# Completing a square for each off-diagonal term: three empty orbitals and one lone pair of KBe⁻ at 3.70 Å

KBe⁻, with its nuclei 3.70 Å apart along z. We keep 2 electrons in 4 localized RHF/def2-SVP orbitals, and freeze the other 22. Filled in the mean field: 1 = s(K). Empty: 2 = px(K), 3 = py(K), 4 = pz(K). Only the repulsion integrals that round to at least 20 millihartree in size are kept, and the mean field of the others is included in h.

H = Σ h_pq E_pq + ½ Σ (pq|rs) (E_pq E_rs − δ_qr E_ps), where E_pq = a†_p↑ a_q↑ + a†_p↓ a_q↓. It is defined by these rounded integrals, in units of 10 millihartree, with h_pq = h_qp and (pq|rs) = (qp|rs) = (rs|pq). Any others are zero.
h11 = −15, h22 = −8, h33 = −8, h44 = −4
(11|11) = 14, (11|22) = 15, (11|33) = 15, (11|44) = 15, (22|22) = 18, (22|33) = 16, (22|44) = 16, (33|33) = 18, (33|44) = 16, (44|44) = 17
(12|12) = 3, (13|13) = 3, (14|14) = 2

Proved bounds are rounded outwards, the gaps between them come from the printed numbers, and a number after “at most” is rounded up. Means, estimates and other approximate numbers below are rounded one at a time, so a list of them can miss its exact total in the last digit, and one that shows as zero may just be small. The bounds and gains that are used to compare choices come from unrounded coefficients, so a proof with rounded ones can differ from them. Choices that are combined are tuned again together, so their gains do not simply add.

The aim is to bound the lowest energy E with one up and one down electron from below, by using the Cauchy–Schwarz inequality to trade every term that moves electrons for terms that only count them.

## A trial state

H is small enough to diagonalize numerically, so we use the ground state and its energy to choose a short trial state, allowing up to nine configurations and 30 determinants in all. For an upper bound, mix these configurations, where |2000⟩ means a†_1↑ a†_1↓ acting on the vacuum, and so on:
φ1 = |2000⟩
φ2 = |0200⟩ + |0020⟩
φ3 = |0002⟩
The determinant |2000⟩ has the energy −2·15 + 14 = −16. By the Slater–Condon rules, the lower triangle of ⟨φi|H + 16|φj⟩ is
φ1: 0
φ2: 6, 36
φ3: 2, 0, 25
Take ψ = 50 φ1 − 8 φ2 − 4 φ3. Then ⟨ψ|H + 16|ψ⟩ = −2896 and ⟨ψ|ψ⟩ = 2644, so E ≤ −16 − 2896/2644 ≤ −17.09.

## The terms to pay for

Write a1 = a_1↑ and b1 = a_1↓, x1 = a1†a1 and y1 = b1†b1 for their occupations, x1′ = 1 − x1, and so on. Let D be the part of H that is diagonal in these occupations. The ground state can be taken even or odd under reversing all spins. Then a term and its mirror image have the same mean, so we add their coefficients, and we average over each determinant and its mirror image. Measured from −16, D has the values
|2000⟩ 0, |↑↓00⟩ 8, |↑0↓0⟩ 8, |↑00↓⟩ 12, |0↑↓0⟩ 16, |0200⟩ 18, |0020⟩ 18, |0↑0↓⟩ 20, |00↑↓⟩ 20, |0002⟩ 25

The rest of H is then Σ t (X + X†), with these terms.

| term | X | t | 2t ⟨X⟩ in ψ |
| --- | --- | --- | --- |
| 1 | a1†b2†b1a2 | 3 | 0.00 |
| 2 | a1†b3†b1a3 | 3 | 0.00 |
| 3 | a1†b4†b1a4 | 2 | 0.00 |
| 4 | a2†b2†b1a1 | 3 | −0.91 |
| 5 | a3†b3†b1a1 | 3 | −0.91 |
| 6 | a4†b4†b1a1 | 2 | −0.30 |

## Choosing how to factor each term

If X = ±A†B, and α and β are positive with αβ ≥ t², then
α A†A + β B†B + t (X + X†) = (αA ± tB)†(αA ± tB)/α + (β − t²/α) B†B ≥ 0.
So the term can be traded for −α A†A − β B†B, which is diagonal. In a state where these two have the means p and q, the best ratio is α/β = q/p, and the trade costs 2|t| √(pq). We want the factoring with the smallest pq, among those with at most two fermion operators in each factor. To estimate p and q, use ψ, adding 0.001 to the probability of every determinant, without normalizing again, so that none is free.

Term 1, a1†b2†b1a2:
(b2a1)†(b1a2): ⟨x1y2⟩ ≈ 0.001 and ⟨x2y1⟩ ≈ 0.001, which costs about 0.01
−(b1†a1)†(b2†a2): ⟨x1y1′⟩ ≈ 0.003 and ⟨x2y2′⟩ ≈ 0.003, which costs about 0.02
(a2†a1)†(b2†b1): ⟨x1x2′⟩ ≈ 0.950 and ⟨y1y2′⟩ ≈ 0.950, which costs about 5.70
(b1†b2)†(a1†a2): ⟨y1′y2⟩ ≈ 0.028 and ⟨x1′x2⟩ ≈ 0.028, which costs about 0.17
−(a2†b2)†(a1†b1): ⟨x2′y2⟩ ≈ 0.003 and ⟨x1′y1⟩ ≈ 0.003, which costs about 0.02
(a2†b1†)†(a1†b2†): ⟨x2′y1′⟩ ≈ 0.0393 and ⟨x1′y2′⟩ ≈ 0.0393, which costs about 0.24
Take (b2a1)†(b1a2).

Term 4, a2†b2†b1a1:
(b2a2)†(b1a1): ⟨x2y2⟩ ≈ 0.0252 and ⟨x1y1⟩ ≈ 0.9465, which costs about 0.93
−(b1†a2)†(b2†a1): ⟨x2y1′⟩ ≈ 0.027 and ⟨x1y2′⟩ ≈ 0.949, which costs about 0.96
(a1†a2)†(b2†b1): ⟨x1′x2⟩ ≈ 0.028 and ⟨y1y2′⟩ ≈ 0.950, which costs about 0.98
(b1†b2)†(a2†a1): ⟨y1′y2⟩ ≈ 0.028 and ⟨x1x2′⟩ ≈ 0.950, which costs about 0.98
−(a1†b2)†(a2†b1): ⟨x1′y2⟩ ≈ 0.027 and ⟨x2′y1⟩ ≈ 0.949, which costs about 0.96
(a1†b1†)†(a2†b2†): ⟨x1′y1′⟩ ≈ 0.0635 and ⟨x2′y2′⟩ ≈ 0.9848, which costs about 1.50
Take (b2a2)†(b1a1).

Term 5, a3†b3†b1a1:
(b3a3)†(b1a1): ⟨x3y3⟩ ≈ 0.0252 and ⟨x1y1⟩ ≈ 0.9465, which costs about 0.93
−(b1†a3)†(b3†a1): ⟨x3y1′⟩ ≈ 0.027 and ⟨x1y3′⟩ ≈ 0.949, which costs about 0.96
(a1†a3)†(b3†b1): ⟨x1′x3⟩ ≈ 0.028 and ⟨y1y3′⟩ ≈ 0.950, which costs about 0.98
(b1†b3)†(a3†a1): ⟨y1′y3⟩ ≈ 0.028 and ⟨x1x3′⟩ ≈ 0.950, which costs about 0.98
−(a1†b3)†(a3†b1): ⟨x1′y3⟩ ≈ 0.027 and ⟨x3′y1⟩ ≈ 0.949, which costs about 0.96
(a1†b1†)†(a3†b3†): ⟨x1′y1′⟩ ≈ 0.0635 and ⟨x3′y3′⟩ ≈ 0.9848, which costs about 1.50
Take (b3a3)†(b1a1).

## Balancing the squares

Factor the other terms by the same rule. The bound will be the lowest value of what is left of D, so no determinant may be lowered too far. Each proof is tuned with a small margin for rounding and a slight preference for small α and β, which can lower its bound a little. With the ratios that suit ψ, |2000⟩ would be left at about −1.2. Shifting the ratios numerically, to make the lowest value as high as possible, gives these.

| term | t | X | α A†A | β B†B | slack in ψ |
| --- | --- | --- | --- | --- | --- |
| 1 | 3 | (b2a1)†(b1a2) | 3 x1y2 | 3 x2y1 | 0.00 |
| 2 | 3 | (b3a1)†(b1a3) | 3 x1y3 | 3 x3y1 | 0.00 |
| 3 | 2 | (b4a1)†(b1a4) | 2 x1y4 | 2 x4y1 | 0.00 |
| 4 | 3 | (b2a2)†(b1a1) | 19 x2y2 | 0.48 x1y1 | 0.01 |
| 5 | 3 | (b3a3)†(b1a1) | 19 x3y3 | 0.48 x1y1 | 0.01 |
| 6 | 2 | (b4a4)†(b1a1) | 26 x4y4 | 0.16 x1y1 | 0.01 |

What is left of D is
|2000⟩ −1.12, |↑↓00⟩ 5, |↑0↓0⟩ 5, |↑00↓⟩ 10, |0↑↓0⟩ 16, |0200⟩ −1, |0020⟩ −1, |0↑0↓⟩ 20, |00↑↓⟩ 20, |0002⟩ −1
Its lowest value gives E ≥ −16 − 1.12 = −17.12. That is at most 0.03 below the upper bound. The slacks in the table account for 0.03, and determinants that are left above the lowest for 0.01. Rounding accounts for the remaining −0.01.

We also scan for better squares, and try two candidates, but none raises the bound by as much as 0.01 (computed, not proved).

## Result

So −17.12 ≤ E ≤ −17.09 is proved for this Hamiltonian. The window is 0.03 wide (about 0.30 millihartree), against the 1.09 by which the upper bound lies below the lowest determinant. Diagonalizing in floating point gives E ≈ −17.10, which isn't part of the proof.

# The same method for 4 electrons in 3 orbitals of boron trifluoride with its F1–B, B–F3 and B–F4 bonds stretched to 2.05 Å

Boron trifluoride (BF₃, SMILES FB(F)F, with its heavy atoms numbered from the left), with its F1–B, B–F3 and B–F4 bonds stretched from 1.30 to 2.05 Å. It lies in the xz plane. We keep 4 electrons in 3 localized RHF/6-31G orbitals, and freeze the other 28. Filled in the mean field: 1 = σ(B–F3), 2 = py(F3). Empty: 3 = pz(F1) + s(B) + p(F3) − p(F4).

H = Σ h_pq E_pq + ½ Σ (pq|rs) (E_pq E_rs − δ_qr E_ps), where E_pq = a†_p↑ a_q↑ + a†_p↓ a_q↓. It is defined by these rounded integrals, in units of 5 millihartree, with h_pq = h_qp and (pq|rs) = (qp|rs) = (rs|pq). Any others are zero.
h11 = −512, h22 = −558, h33 = −280, h13 = 99
(11|11) = 127, (11|22) = 127, (11|33) = 72, (22|22) = 179, (22|33) = 66, (33|33) = 74
(12|12) = 7, (13|13) = 21, (23|23) = 2
(11|13) = −25, (22|13) = −39
(12|23) = −3

The aim is to bound the lowest energy E with two up and two down electrons from below, by using the Cauchy–Schwarz inequality to trade every term that moves electrons for terms that only count them.

## A trial state

H is small enough to diagonalize numerically, so we use the ground state and its energy to choose a short trial state, allowing up to nine configurations and 30 determinants in all. For an upper bound, mix these configurations, where |↑2↓⟩ means a†_1↑ a†_2↑ a†_2↓ a†_3↓ acting on the vacuum, and so on:
φ1 = |220⟩
φ2 = |022⟩
φ3 = |↑2↓⟩ − |↓2↑⟩
The determinant |220⟩ has the energy −2·512 − 2·558 + 127 + 179 + 4·127 − 2·7 = −1340. By the Slater–Condon rules, the lower triangle of ⟨φi|H + 1340|φj⟩ is
φ1: 0
φ2: 21, 177
φ3: −2, 48, 162
Take ψ = 100 φ1 − 13 φ2 + 5 φ3. Then ⟨ψ|H + 1340|ψ⟩ = −28877 and ⟨ψ|ψ⟩ = 10219, so E ≤ −1340 − 28877/10219 ≤ −1342.82.

## The terms to pay for

The ground state can be taken even or odd under reversing all spins. Then a term and its mirror image have the same mean, so we add their coefficients, and we average over each determinant and its mirror image. Measured from −1340, D has the values
|220⟩ 0, |2↑↓⟩ 41, |↑2↓⟩ 60, |↑↓2⟩ 164, |022⟩ 177, |202⟩ 203

The amplitude of a single hop can depend on the other occupations. Wherever the hop can act, we can rewrite it by using x + x′ = 1 and the fixed numbers of electrons: the x′ add up to 1 and the y′ add up to 1. We choose the form whose pieces will be cheapest, which usually means factors that are rarely 1 in ψ:
a3†a1: 198 − 50 y1 − 72 x2 − 78 y2 becomes 48 y1′ + 76 y2′ − 2 y3′

The rest of H is then Σ t (X + X†), with these terms.

| term | X | t | 2t ⟨X⟩ in ψ |
| --- | --- | --- | --- |
| 1 | a1†b2†b1a2 | 7 | 0.00 |
| 2 | a1†b3†b2a2 | −6 | 0.00 |
| 3 | a1†b3†b1a3 | 21 | 0.10 |
| 4 | a2†b2†b1a1 | 7 | 0.00 |
| 5 | a2†b3†b2a1 | −6 | 0.00 |
| 6 | a2†b3†b2a3 | 2 | 0.00 |
| 7 | a3†b3†b1a1 | 21 | −5.34 |
| 8 | a3†b3†b2a2 | 2 | 0.00 |
| 9 | y1′a3†a1 | 48 | −0.61 |
| 10 | y2′a3†a1 | 76 | 0.00 |
| 11 | y3′a3†a1 | −2 | −0.20 |

## Choosing how to factor each term

Term 7, a3†b3†b1a1:
(b3a3)†(b1a1): ⟨x3y3⟩ ≈ 0.02054 and ⟨x1y1⟩ ≈ 0.98257, which costs about 5.97
−(b1†a3)†(b3†a1): ⟨x3y1′⟩ ≈ 0.0185 and ⟨x1y3′⟩ ≈ 0.9806, which costs about 5.66
(a1†a3)†(b3†b1): ⟨x1′x3⟩ ≈ 0.022 and ⟨y1y3′⟩ ≈ 0.984, which costs about 6.18
(b1†b3)†(a3†a1): ⟨y1′y3⟩ ≈ 0.022 and ⟨x1x3′⟩ ≈ 0.984, which costs about 6.18
−(a1†b3)†(a3†b1): ⟨x1′y3⟩ ≈ 0.0185 and ⟨x3′y1⟩ ≈ 0.9806, which costs about 5.66
(a1†b1†)†(a3†b3†): ⟨x1′y1′⟩ ≈ 0.0175 and ⟨x3′y3′⟩ ≈ 0.9796, which costs about 5.50
Take (a1†b1†)†(a3†b3†).

Term 9, y1′a3†a1:
(b1†a3)†(b1†a1): ⟨x3y1′⟩ ≈ 0.0185 and ⟨x1y1′⟩ ≈ 0.0044, which costs about 0.87
−(a1†b1†)†(a3†b1†): ⟨x1′y1′⟩ ≈ 0.01754 and ⟨x3′y1′⟩ ≈ 0.00345, which costs about 0.75
(y1′)†(a3†a1): ⟨y1′⟩ ≈ 0.022 and ⟨x1x3′⟩ ≈ 0.984, which costs about 14.12
(a1†a3)†(y1′): ⟨x1′x3⟩ ≈ 0.022 and ⟨y1′⟩ ≈ 0.022, which costs about 2.11
Take −(a1†b1†)†(a3†b1†).

Term 10, y2′a3†a1:
(b2†a3)†(b2†a1): ⟨x3y2′⟩ ≈ 0.002 and ⟨x1y2′⟩ ≈ 0.002, which costs about 0.30
−(a1†b2†)†(a3†b2†): ⟨x1′y2′⟩ ≈ 0.001 and ⟨x3′y2′⟩ ≈ 0.001, which costs about 0.15
(y2′)†(a3†a1): ⟨y2′⟩ ≈ 0.003 and ⟨x1x3′⟩ ≈ 0.984, which costs about 8.26
(a1†a3)†(y2′): ⟨x1′x3⟩ ≈ 0.022 and ⟨y2′⟩ ≈ 0.003, which costs about 1.23
Take −(a1†b2†)†(a3†b2†).

Term 11, y3′a3†a1:
(b3†a3)†(b3†a1): ⟨x3y3′⟩ ≈ 0.0044 and ⟨x1y3′⟩ ≈ 0.9806, which costs about 0.26
−(a1†b3†)†(a3†b3†): ⟨x1′y3′⟩ ≈ 0.0034 and ⟨x3′y3′⟩ ≈ 0.9796, which costs about 0.23
(y3′)†(a3†a1): ⟨y3′⟩ ≈ 0.984 and ⟨x1x3′⟩ ≈ 0.984, which costs about 3.94
(a1†a3)†(y3′): ⟨x1′x3⟩ ≈ 0.022 and ⟨y3′⟩ ≈ 0.984, which costs about 0.59
Take −(a1†b3†)†(a3†b3†).

## Balancing the squares

Factor the other terms by the same rule. With the ratios that suit ψ, |↑2↓⟩ would be left at about −33.6. Shifting the ratios numerically, to make the lowest value as high as possible, gives these.

| term | t | X | α A†A | β B†B | slack in ψ |
| --- | --- | --- | --- | --- | --- |
| 1 | 7 | (a2†b1†)†(a1†b2†) | 7 x2′y1′ | 7 x1′y2′ | 0.00 |
| 2 | −6 | (a2†b2†)†(a1†b3†) | 36 x2′y2′ | x1′y3′ | 0.00 |
| 3 | 21 | (a3†b1†)†(a1†b3†) | 21 x3′y1′ | 21 x1′y3′ | 0.21 |
| 4 | 7 | (a1†b1†)†(a2†b2†) | 0.86 x1′y1′ | 57 x2′y2′ | 0.01 |
| 5 | −6 | (a1†b2†)†(a2†b3†) | 6 x1′y2′ | 6 x2′y3′ | 0.00 |
| 6 | 2 | (a3†b2†)†(a2†b3†) | 2 x3′y2′ | 2 x2′y3′ | 0.00 |
| 7 | 21 | (a1†b1†)†(a3†b3†) | 143 x1′y1′ | 3.09 x3′y3′ | 0.05 |
| 8 | 2 | (a2†b2†)†(a3†b3†) | 111 x2′y2′ | 0.04 x3′y3′ | 0.04 |
| 9 | 48 | −(a1†b1†)†(a3†b1†) | 35.56 x1′y1′ | 64.8 x3′y1′ | 0.14 |
| 10 | 76 | −(a1†b2†)†(a3†b2†) | 76 x1′y2′ | 76 x3′y2′ | 0.00 |
| 11 | −2 | −(a1†b3†)†(a3†b3†) | 18 x1′y3′ | 0.23 x3′y3′ | 0.07 |

What is left of D is
|220⟩ −3.36, |2↑↓⟩ −2, |↑2↓⟩ −2.9, |↑↓2⟩ 116, |022⟩ −2.42, |202⟩ −1
Its lowest value gives E ≥ −1340 − 3.36 = −1343.36. That is at most 0.54 below the upper bound. The slacks in the table account for 0.52, and determinants that are left above the lowest for 0.02.

## Looking for better squares

No ratios can do much better with these squares, because they can't rule out a mixture of determinants with about these probabilities, each including its mirror image, in which the terms lower the energy by as much as the squares allow:
|220⟩ 0.957, |↑2↓⟩ 0.022, |022⟩ 0.020, |202⟩ 0.00030
These are rounded, and any under 0.000001 are left out, so they may not add up to exactly 1.

A new square can help only if it rules that mixture out.
- Another factoring can help only if its pq is smaller for the mixture.
- Putting 1 = a†a + aa† between A† and B, for any spin orbital, gives factors with one more fermion operator, which lower fewer determinants.
- A square of two products lets its term lower the energy, whatever its sign in ψ. If the term doesn't really lower the energy, add a third product that cancels the other two on ψ. Its cross terms change other terms' coefficients.

For each term, we scan all the other factorings, and all the ways to insert 1 just once in its present factoring, to find which cost least for the mixture. We also scan the terms' factors for a third product that cancels well. The candidates are the most promising few of each kind, judged by their costs and by the terms' signs in ψ.

With the best unrounded ratios, the squares so far give about −1343.31. Here are the candidates that the scan picks, with costs from the unrounded probabilities, and each with the rise from that when all the ratios are balanced again (computed, not proved).
1. Factor some of term 1 as −(b1†a1)†(b2†a2). Its cost for the mixture goes from 0.00 to 0.00. Rise: 0.00.
2. Factor some of term 3 as −(b1†a1)†(b3†a3). Its cost for the mixture goes from 0.47 to 0.47. Rise: 0.00.
3. Square a3†b1† + a1†b3† − 0.77 a1†b1† for term 3. That term's full cost for the mixture is 0.47, and it contributes 0.10 in ψ. Rise: 0.44.
4. Square a1†b1† + a2†b2† − 2.6 a1†b3† for term 4. That term's full cost for the mixture is 0.03, and it contributes 0.00 in ψ. Rise: 0.00.
5. Square a1†b1† − a3†b1† − 1.6 a1†b3† for term 9. That term's full cost for the mixture is 1.44, and it contributes −0.61 in ψ. Rise: 0.44.
We add them in turn, largest rise first, and keep up to four that each gain more than 0.03 plus 6% of the gap to the upper bound, both alone and on top of those already kept. If together they close less than 15% of that gap, we keep none.
Take candidate 3, for a bound of about −1342.87.

We scan again, and try five candidates, but none adds enough to keep. The best would raise the bound by about 0.02 (computed, not proved).

## The improved proof

With |A|² = A†A, subtract
31.2|a3†b1† + a1†b3† − 0.77 a1†b1†|², which takes 31.2 x3′y1′ + 31.2 x1′y3′ + 18.49848 x1′y1′ from D
That leaves t = −10.2 for term 3 and t = −0.048 for term 9.

| term | t | X | α A†A | β B†B | slack in ψ |
| --- | --- | --- | --- | --- | --- |
| 1 | 7 | (a2†b1†)†(a1†b2†) | 7 x2′y1′ | 7 x1′y2′ | 0.00 |
| 2 | −6 | (a2†b2†)†(a1†b3†) | 18.8 x2′y2′ | 1.92 x1′y3′ | 0.00 |
| 3 | −10.2 | (a3†b1†)†(a1†b3†) | 10.2 x3′y1′ | 10.2 x1′y3′ | 0.00 |
| 4 | 7 | (a1†b1†)†(a2†b2†) | 0.85 x1′y1′ | 58 x2′y2′ | 0.01 |
| 5 | −6 | (a1†b2†)†(a2†b3†) | 6 x1′y2′ | 6 x2′y3′ | 0.00 |
| 6 | 2 | (a3†b2†)†(a2†b3†) | 2 x3′y2′ | 2 x2′y3′ | 0.00 |
| 7 | 21 | (a1†b1†)†(a3†b3†) | 160 x1′y1′ | 2.76 x3′y3′ | 0.00 |
| 8 | 2 | (a2†b2†)†(a3†b3†) | 127 x2′y2′ | 0.04 x3′y3′ | 0.04 |
| 9 | −0.048 | −(a1†b1†)†(a3†b1†) | 0.02 x1′y1′ | 0.12 x3′y1′ | 0.00 |
| 10 | 76 | −(a1†b2†)†(a3†b2†) | 76 x1′y2′ | 76 x3′y2′ | 0.00 |
| 11 | −2 | −(a1†b3†)†(a3†b3†) | 40 x1′y3′ | 0.1 x3′y3′ | 0.00 |

What is left of D is
|220⟩ −2.9, |2↑↓⟩ −2, |↑2↓⟩ −2.42, |↑↓2⟩ 116, |022⟩ −2.36848, |202⟩ −0.8
Its lowest value gives E ≥ −1340 − 2.9 = −1342.9. That is at most 0.08 below the upper bound. The slacks in the table account for 0.05, the squares of three products for 0.00, and determinants that are left above the lowest for 0.01. Rounding accounts for the remaining 0.02.

## Result

So −1342.90 ≤ E ≤ −1342.82 is proved for this Hamiltonian. The window is 0.08 wide (about 0.40 millihartree), against the 2.82 by which the upper bound lies below the lowest determinant. Diagonalizing in floating point gives E ≈ −1342.84, which isn't part of the proof.

# The same method for 4 electrons in 3 orbitals of boron trifluoride with its F1–B, B–F3 and B–F4 bonds stretched to 2.45 Å

Boron trifluoride (BF₃, SMILES FB(F)F, with its heavy atoms numbered from the left), with its F1–B, B–F3 and B–F4 bonds stretched from 1.30 to 2.45 Å. It lies in the xz plane. We keep 4 electrons in 3 localized RHF/6-31G orbitals, and freeze the other 28. Filled in the mean field: 1 = σ(B–F3), 2 = py(F3). Empty: 3 = pz(F1) + s(B) + p(F3) − p(F4).

H = Σ h_pq E_pq + ½ Σ (pq|rs) (E_pq E_rs − δ_qr E_ps), where E_pq = a†_p↑ a_q↑ + a†_p↓ a_q↓. It is defined by these rounded integrals, in units of 5 millihartree, with h_pq = h_qp and (pq|rs) = (qp|rs) = (rs|pq). Any others are zero.
h11 = −441, h22 = −535, h33 = −280, h13 = 119
(11|11) = 103, (11|22) = 115, (11|33) = 65, (22|22) = 182, (22|33) = 66, (33|33) = 69
(12|12) = 5, (13|13) = 26, (23|23) = 2
(11|13) = −27, (22|13) = −48, (33|13) = −3
(12|23) = −4

The aim is to bound the lowest energy E with two up and two down electrons from below, by using the Cauchy–Schwarz inequality to trade every term that moves electrons for terms that only count them.

## A trial state

H is small enough to diagonalize numerically, so we use the ground state and its energy to choose a short trial state, allowing up to nine configurations and 30 determinants in all. For an upper bound, mix these configurations, where |↑2↓⟩ means a†_1↑ a†_2↑ a†_2↓ a†_3↓ acting on the vacuum, and so on:
φ1 = |220⟩
φ2 = |022⟩
φ3 = |↑2↓⟩ − |↓2↑⟩
The determinant |220⟩ has the energy −2·441 − 2·535 + 103 + 182 + 4·115 − 2·5 = −1217. By the Slater–Condon rules, the lower triangle of ⟨φi|H + 1217|φj⟩ is
φ1: 0
φ2: 26, 98
φ3: 0, 48, 108
Take ψ = 50 φ1 − 15 φ2 + 6 φ3. Then ⟨ψ|H + 1217|ψ⟩ = −21702 and ⟨ψ|ψ⟩ = 2797, so E ≤ −1217 − 21702/2797 ≤ −1224.75.

## The terms to pay for

The ground state can be taken even or odd under reversing all spins. Then a term and its mirror image have the same mean, so we add their coefficients, and we average over each determinant and its mirror image. Measured from −1217, D has the values
|220⟩ 0, |2↑↓⟩ 18, |↑2↓⟩ 28, |022⟩ 98, |↑↓2⟩ 99, |202⟩ 155

The amplitude of a single hop can depend on the other occupations. Wherever the hop can act, we can rewrite it by using x + x′ = 1 and the fixed numbers of electrons: the x′ add up to 1 and the y′ add up to 1. We choose the form whose pieces will be cheapest, which usually means factors that are rarely 1 in ψ:
a3†a1: 238 − 54 y1 − 88 x2 − 96 y2 − 6 y3 becomes 48 y1′ + 90 y2′

The rest of H is then Σ t (X + X†), with these terms.

| term | X | t | 2t ⟨X⟩ in ψ |
| --- | --- | --- | --- |
| 1 | a1†b2†b1a2 | 5 | 0.00 |
| 2 | a1†b3†b2a2 | −8 | 0.00 |
| 3 | a1†b3†b1a3 | 26 | 0.67 |
| 4 | a2†b2†b1a1 | 5 | 0.00 |
| 5 | a2†b3†b2a1 | −8 | 0.00 |
| 6 | a2†b3†b2a3 | 2 | 0.00 |
| 7 | a3†b3†b1a1 | 26 | −13.94 |
| 8 | a3†b3†b2a2 | 2 | 0.00 |
| 9 | y1′a3†a1 | 48 | −3.09 |
| 10 | y2′a3†a1 | 90 | 0.00 |

## Choosing how to factor each term

Term 2, a1†b3†b2a2:
(b3a1)†(b2a2): ⟨x1y3⟩ ≈ 0.0169 and ⟨x2y2⟩ ≈ 1.0040, which costs about 2.08
−(b2†a1)†(b3†a2): ⟨x1y2′⟩ ≈ 0.002 and ⟨x2y3′⟩ ≈ 0.909, which costs about 0.68
(a2†a1)†(b3†b2): ⟨x1x2′⟩ ≈ 0.003 and ⟨y2y3′⟩ ≈ 0.910, which costs about 0.84
(b2†b3)†(a1†a2): ⟨y2′y3⟩ ≈ 0.003 and ⟨x1′x2⟩ ≈ 0.096, which costs about 0.27
−(a2†b3)†(a1†b2): ⟨x2′y3⟩ ≈ 0.002 and ⟨x1′y2⟩ ≈ 0.095, which costs about 0.22
(a2†b2†)†(a1†b3†): ⟨x2′y2′⟩ ≈ 0.001 and ⟨x1′y3′⟩ ≈ 0.014, which costs about 0.06
Take (a2†b2†)†(a1†b3†).

Term 7, a3†b3†b1a1:
(b3a3)†(b1a1): ⟨x3y3⟩ ≈ 0.08444 and ⟨x1y1⟩ ≈ 0.89781, which costs about 14.32
−(b1†a3)†(b3†a1): ⟨x3y1′⟩ ≈ 0.0824 and ⟨x1y3′⟩ ≈ 0.8958, which costs about 14.13
(a1†a3)†(b3†b1): ⟨x1′x3⟩ ≈ 0.0963 and ⟨y1y3′⟩ ≈ 0.9097, which costs about 15.39
(b1†b3)†(a3†a1): ⟨y1′y3⟩ ≈ 0.0963 and ⟨x1x3′⟩ ≈ 0.9097, which costs about 15.39
−(a1†b3)†(a3†b1): ⟨x1′y3⟩ ≈ 0.0824 and ⟨x3′y1⟩ ≈ 0.8958, which costs about 14.13
(a1†b1†)†(a3†b3†): ⟨x1′y1′⟩ ≈ 0.08144 and ⟨x3′y3′⟩ ≈ 0.89481, which costs about 14.04
Take (a1†b1†)†(a3†b3†).

Term 9, y1′a3†a1:
(b1†a3)†(b1†a1): ⟨x3y1′⟩ ≈ 0.0824 and ⟨x1y1′⟩ ≈ 0.0149, which costs about 3.36
−(a1†b1†)†(a3†b1†): ⟨x1′y1′⟩ ≈ 0.081 and ⟨x3′y1′⟩ ≈ 0.014, which costs about 3.23
(y1′)†(a3†a1): ⟨y1′⟩ ≈ 0.09631 and ⟨x1x3′⟩ ≈ 0.90969, which costs about 28.42
(a1†a3)†(y1′): ⟨x1′x3⟩ ≈ 0.09631 and ⟨y1′⟩ ≈ 0.09631, which costs about 9.25
Take −(a1†b1†)†(a3†b1†).

Term 10, y2′a3†a1:
(b2†a3)†(b2†a1): ⟨x3y2′⟩ ≈ 0.002 and ⟨x1y2′⟩ ≈ 0.002, which costs about 0.36
−(a1†b2†)†(a3†b2†): ⟨x1′y2′⟩ ≈ 0.001 and ⟨x3′y2′⟩ ≈ 0.001, which costs about 0.18
(y2′)†(a3†a1): ⟨y2′⟩ ≈ 0.003 and ⟨x1x3′⟩ ≈ 0.910, which costs about 9.40
(a1†a3)†(y2′): ⟨x1′x3⟩ ≈ 0.0963 and ⟨y2′⟩ ≈ 0.0030, which costs about 3.06
Take −(a1†b2†)†(a3†b2†).

## Balancing the squares

Factor the other terms by the same rule. With the ratios that suit ψ, |↑2↓⟩ would be left at about −57.2. Shifting the ratios numerically, to make the lowest value as high as possible, gives these.

| term | t | X | α A†A | β B†B | slack in ψ |
| --- | --- | --- | --- | --- | --- |
| 1 | 5 | (a2†b1†)†(a1†b2†) | 5 x2′y1′ | 5 x1′y2′ | 0.00 |
| 2 | −8 | (a2†b2†)†(a1†b3†) | 97 x2′y2′ | 0.66 x1′y3′ | 0.01 |
| 3 | 26 | (a3†b1†)†(a1†b3†) | 26 x3′y1′ | 26 x1′y3′ | 1.34 |
| 4 | 5 | (a1†b1†)†(a2†b2†) | 0.6 x1′y1′ | 42 x2′y2′ | 0.05 |
| 5 | −8 | (a1†b2†)†(a2†b3†) | 12.5 x1′y2′ | 5.12 x2′y3′ | 0.00 |
| 6 | 2 | (a3†b2†)†(a2†b3†) | 2 x3′y2′ | 2 x2′y3′ | 0.00 |
| 7 | 26 | (a1†b1†)†(a3†b3†) | 44.4 x1′y1′ | 15.23 x3′y3′ | 3.24 |
| 8 | 2 | (a2†b2†)†(a3†b3†) | 29 x2′y2′ | 0.14 x3′y3′ | 0.13 |
| 9 | 48 | −(a1†b1†)†(a3†b1†) | 68 x1′y1′ | 33.89 x3′y1′ | 2.82 |
| 10 | 90 | −(a1†b2†)†(a3†b2†) | 140 x1′y2′ | 57.86 x3′y2′ | 0.00 |

What is left of D is
|220⟩ −15.37, |2↑↓⟩ −15.49, |↑2↓⟩ −15.275, |022⟩ −15, |↑↓2⟩ 17.75, |202⟩ −13
Its lowest value gives E ≥ −1217 − 15.49 = −1232.49. That is at most 7.74 below the upper bound. The slacks in the table account for 7.59, and determinants that are left above the lowest for 0.15.

## Looking for better squares

No ratios can do much better with these squares, because they can't rule out a mixture of determinants with about these probabilities, each including its mirror image, in which the terms lower the energy by as much as the squares allow:
|220⟩ 0.370, |↑2↓⟩ 0.503, |022⟩ 0.125, |202⟩ 0.0017
These are rounded, and any under 0.000001 are left out, so they may not add up to exactly 1.

With the best unrounded ratios, the squares so far give about −1232.27. Here are the candidates that the scan picks, with costs from the unrounded probabilities, and each with the rise from that when all the ratios are balanced again (computed, not proved).
1. Square a2†b2† − a1†b3† + 0.4 a1†b1† for term 2. That term's full cost for the mixture is 0.33, and it contributes 0.00 in ψ. Rise: 0.00.
2. Factor some of term 3 as −(b1†a1)†(b3†a3). Its cost for the mixture goes from 13.08 to 13.08. Rise: 0.00.
3. Square a3†b1† + a1†b3† − 0.8 a1†b1† for term 3. That term's full cost for the mixture is 13.08, and it contributes 0.67 in ψ. Rise: 7.40.
4. Factor some of term 7 as −(b1†a3)†(b3†a1). Its cost for the mixture goes from 11.20 to 11.20. Rise: 0.00.
5. Square a1†b1† − a3†b1† − 1.5 a1†b3† for term 9. That term's full cost for the mixture is 17.04, and it contributes −3.09 in ψ. Rise: 7.40.
Take candidate 3, for a bound of about −1224.87.

What can't be ruled out now is a mixture of determinants with about these probabilities, each including its mirror image, in which the terms lower the energy by as much as the squares allow:
|220⟩ 0.897, |↑2↓⟩ 0.021, |022⟩ 0.081, |202⟩ 0.00065
These are rounded, and any under 0.000001 are left out, so they may not add up to exactly 1.

With the best unrounded ratios, the squares so far give about −1224.87. Here are the candidates that the scan picks, with costs from the unrounded probabilities, and each with the rise from that when all the ratios are balanced again (computed, not proved).
1. Square a2†b2† − a1†b3† + 0.4 a1†b1† for term 2. That term's full cost for the mixture is 0.04, and it contributes 0.00 in ψ. Rise: 0.06.
2. Factor some of term 3 as −(b1†a1)†(b3†a3). Its cost for the mixture goes from 0.55 to 0.55. Rise: 0.00.
3. Square a1†b1† + a2†b2† − 2.5 a1†b3† for term 4. That term's full cost for the mixture is 0.07, and it contributes 0.00 in ψ. Rise: 0.03.
4. Factor some of term 7 as −(b1†a3)†(b3†a1). Its cost for the mixture goes from 14.03 to 14.03. Rise: 0.00.
5. Square a1†b1† − a3†b1† − 1.5 a1†b3† for term 9. That term's full cost for the mixture is 2.81, and it contributes −3.09 in ψ. Rise: 0.00.
Take candidate 1, for a bound of about −1224.81.

We allow only two rounds, so we stop here.

## The improved proof

With |A|² = A†A, subtract
26|a3†b1† + a1†b3† − 0.8 a1†b1†|², which takes 26 x3′y1′ + 26 x1′y3′ + 16.64 x1′y1′ from D
8|a2†b2† − a1†b3† + 0.4 a1†b1†|², which takes 8 x2′y2′ + 8 x1′y3′ + 1.28 x1′y1′ from D
That leaves t = 0 for term 2, t = 0 for term 3, t = 1.8 for term 4 and t = 3.2 for term 9.

| term | t | X | α A†A | β B†B | slack in ψ |
| --- | --- | --- | --- | --- | --- |
| 1 | 5 | (a2†b1†)†(a1†b2†) | 5 x2′y1′ | 5 x1′y2′ | 0.00 |
| 4 | 1.8 | (a1†b1†)†(a2†b2†) | 0.11 x1′y1′ | 32 x2′y2′ | 0.01 |
| 5 | −8 | (a1†b2†)†(a2†b3†) | 16.4 x1′y2′ | 3.91 x2′y3′ | 0.00 |
| 6 | 2 | (a3†b2†)†(a2†b3†) | 2 x3′y2′ | 2 x2′y3′ | 0.00 |
| 7 | 26 | (a1†b1†)†(a3†b3†) | 86.6 x1′y1′ | 7.81 x3′y3′ | 0.00 |
| 8 | 2 | (a2†b2†)†(a3†b3†) | 121 x2′y2′ | 0.04 x3′y3′ | 0.04 |
| 9 | 3.2 | −(a1†b1†)†(a3†b1†) | 0.94 x1′y1′ | 11 x3′y1′ | 0.01 |
| 10 | 90 | −(a1†b2†)†(a3†b2†) | 185 x1′y2′ | 43.79 x3′y2′ | 0.00 |

What is left of D is
|220⟩ −7.85, |2↑↓⟩ −7.85, |↑2↓⟩ −7.5, |022⟩ −7.57, |↑↓2⟩ −6.7, |202⟩ −6
Its lowest value gives E ≥ −1217 − 7.85 = −1224.85. That is at most 0.10 below the upper bound. The slacks in the table account for 0.06, the squares of three products for 0.00, and determinants that are left above the lowest for 0.03. Rounding accounts for the remaining 0.01.

## Result

So −1224.85 ≤ E ≤ −1224.75 is proved for this Hamiltonian. The window is 0.10 wide (about 0.50 millihartree), against the 7.75 by which the upper bound lies below the lowest determinant. Diagonalizing in floating point gives E ≈ −1224.77, which isn't part of the proof.